Temple and Schur bounds for Ni₄ as a butterfly

All 4 sites are Ni²⁺ (s = 1). H = Σ J Sᵢ·Sⱼ over 5 bonds (model values, cm⁻¹):
J = −8 on 1–2
J = 5 on 2–3
J = 4 on 1–3, 1–4, 2–4
Bound E(S), the lowest energy of total spin S, and find the ground state's spin.

Bounds are rounded outwards (lower ones down, upper ones up), and the squared elements w and the terms of Schur's sum are rounded up. Errors and differences come from the printed numbers.

With S(…) summing spins, H is H₀ = −8 S₁·S₂ + 4 S(1,2)·S(3,4) plus V = S₂·S₃. If S(1,2) and S(3,4) have spins a and b, H₀ has Kambe's levels ε = −6 a(a+1) − 2 b(b+1) + 2 S(S+1) + 16. Also S₂·S₃ ≥ −1×(1 + 1) = −2.

By Weyl, a sector's nth level is at least its nth ε − 2; ρ is this bound for n = 2. Its first Kambe state has ⟨H⟩ = η ≥ E, where each bond of V adds J × projection factors × the dot product of the groups it joins. V's squared elements w to other states follow from 6j symbols, and only nonzero ones are listed. Temple gives E ≥ η − Σw/(ρ − η) if η < ρ. The Schur complement gives E ≥ L if L < ρ and Σ w/(ε − 2 − L) ≤ η − L.

S = 0, 3 multiplets: (a, b) = (2, 2) at ε = −32, (1, 1) at 0, (0, 0) at 16.
  η = −32 + 1×(1/2)×(1/2)×(−6) = −33.5, and ρ = −2.
  To (1, 1) at 0: w < 0.41667
  Temple: E ≥ −33.5 − 0.41667/31.5 ≥ −33.51323.
  Schur: L = −33.51323 works, as 0.41667/31.51323 ≤ 0.013223 ≤ 0.01323.

S = 1, 6 multiplets: (a, b) = (2, 2) at ε = −28, (2, 1) at −20, (1, 2) at −4, (1, 1) at 4, …
  η = −28 + 1×(1/2)×(1/2)×(−5) = −29.25, and ρ = −22.
  To (2, 1) at −20: w = 3/16 = 0.1875
  To (1, 2) at −4: w = 3/16 = 0.1875
  To (1, 1) at 4: w = 5/16 = 0.3125
  Temple: E ≥ −29.25 − 0.6875/7.25 ≥ −29.3449.
  Schur: L = −29.2938 works, as 0.1875/7.2938 + 0.1875/23.2938 + 0.3125/31.2938 ≤ 0.02571 + 0.00805 + 0.00999 = 0.04375 ≤ 0.0438.

Diagonalization certifies −33.5126318 ≤ E(0) ≤ −33.5126317. Errors from that upper end, relative to η − E ≈ −33.5 + 33.5126317 = 0.0126317, with Schur and Ritz keeping the lowest Kambe states exactly:
  Weyl: ≥ −34 (3858%)
  Temple: ≥ −33.51323 (4.7%)
  1 state: ≥ −33.51323 (4.7%), ≤ −33.5 (100%)
  2 states: ≥ −33.5126322 (<0.01%), ≤ −33.512621 (0.085%)

For other spins Weyl gives E(2) ≥ −22 from (2, 2), E(3) ≥ −10 from (2, 2), E(4) ≥ 6 from (2, 2). So S = 0 is lowest, by between −29.2938 + 33.5126317 = 4.2188317 and −29.25 + 33.5126318 = 4.2626318 cm⁻¹.